Weighted clusters for the mixed-spin (3/2, 1/2) Heisenberg model on the two-sublattice diamond lattice

Spins 3/2 (A sites) and 1/2 (B sites) sit on the infinite diamond lattice. Its 3D cell has two sites (A, B), and B(1,0,0) is B shifted by (1,0,0) cells. Each cell's four bonds are equivalent, with J = 1: A–B, A–B(1,0,0), A–B(0,1,0), A–B(0,0,−1).
H = Σ J Sᵢ·Sⱼ counts each bond once, with ħ = 1. Bound the ground-state energy per site, e.

Bounds are rounded outwards (lower ones down, upper ones up), and a tiny safety margin can shift even round values. Gaps and percentages come from the printed numbers.

Let c be the mean of ⟨S·S⟩ over the bonds. Then e = 2c. Adding angular momenta shows 4c ≥ −7/2 on a four-arm star (B, A, A(−1,0,0), A(0,−1,0), A(0,0,1)). Multiplying by 0.5 gives e ≥ −1.7500.

Any state bounds e from above. These repeat a unit along the given cell vectors, perhaps with commuting or disjoint gates on top, so that interval arithmetic can evaluate them on the infinite lattice.
optimized unit | repeated by | e ≤
two unentangled spins | (1,0,0) (0,1,0) (0,0,1) | −1.5 + 10⁻⁶
two spins with 4 commuting gates exp(−iθSᶻSᶻ), one a bond, in local axes | (1,0,0) (0,1,0) (0,0,1) | −1.6989
one 10-site cluster | (1,0,2) (1,−1,−1) (0,2,1) | −1.6165
one 10-site cluster joined by one 3-site and three 2-site gates | (1,0,2) (1,−1,−1) (0,2,1) | −1.6687

For Anderson's cluster bound, spread one cell's total coupling, 4 for c, over the matching terms in a cluster, to make an operator W. Averaged over its symmetry copies, ⟨W⟩ = 2e in the ground state, so e ≥ λ/2 for its lowest eigenvalue λ. The weights can be tuned, and other terms added with weights that cancel over equivalent places, since neither changes that average. These are six of 22 clusters tried with tuned weights, each the best trade-off of bound and simplicity in its size range, except III, picked as a weaker contrast:
I, B with three of its four neighbours: B, A(−1,0,0), A(0,−1,0), A(0,0,1)
II, B with its four neighbours: B, A, A(−1,0,0), A(0,−1,0), A(0,0,1)
III, A with its four neighbours: A, B, B(1,0,0), B(0,1,0), B(0,0,−1)
IV, a hexagon with one of its twelve neighbours: A, B, A(−1,0,0), B(−1,1,0), A(−1,1,0), B(0,1,0), A(0,0,1)
V, A with its four neighbours and three further sites: A, B, B(1,0,0), B(0,1,0), B(0,0,−1), A(−1,0,0), A(0,−1,0), A(0,0,1)
VI, B with its four neighbours and six further sites: B, A, A(−1,0,0), A(0,−1,0), A(0,0,1), B(1,−1,0), B(−1,1,0), B(1,0,1), B(−1,0,−1), B(0,1,1), B(0,−1,−1)

The table has certified lower bounds on e, with the number of free weights in brackets. The gap is from a row's best bound to the best trial state's energy, relative to that energy's magnitude, 1.6989.
cluster | sites | bonds | equal weights | tuned weights | added pair terms | added four-site terms | gap | seconds
I | 4 | 3 | −1.8334 | none free | none free | none free | 7.9% | <0.1
II | 5 | 4 | −1.7501 | none free | none free | none free | 3.0% | <0.1
III | 5 | 4 | −2.2501 | none free | none free | none free | 32% | <0.1
IV | 7 | 7 | −1.9044 | −1.8321 (3) | −1.8163 (10) | −1.8162 (34) | 6.9% | 0.8
V | 8 | 7 | −1.9546 | −1.7501 (2) | −1.7501 (5) | −1.7501 (9) | 3.0% | 0.4
VI | 11 | 10 | −2.0877 | −1.7501 (2) | −1.7501 (7) | not run | 3.0% | 14
The 4 sites of I beat the 5 of III by 0.4167.

Number the sites of II from 1 to 5. Equal weights put 1 for c on 1–2, 1–3, 1–4, 1–5. For total Sᶻ = 7/2, 9/2, 11/2, 13/2, W's lowest levels are −3.5000, −3.5000, −3.5000, 3.0000, and no other sector goes below the least of them. Interval Cholesky factorization proves W ≥ −3.5001, so e ≥ −1.7501.

No cluster here improves on the −1.7500 worked out above. So −1.7500 ≤ e ≤ −1.6989, which is 0.1989 to 0.2500 below the unentangled state's −1.5. Quantum Monte Carlo on 1024 sites at temperature 1/20 gives an uncertified −1.7117 ± 0.0004, 75% of the way from the lower bound to the upper.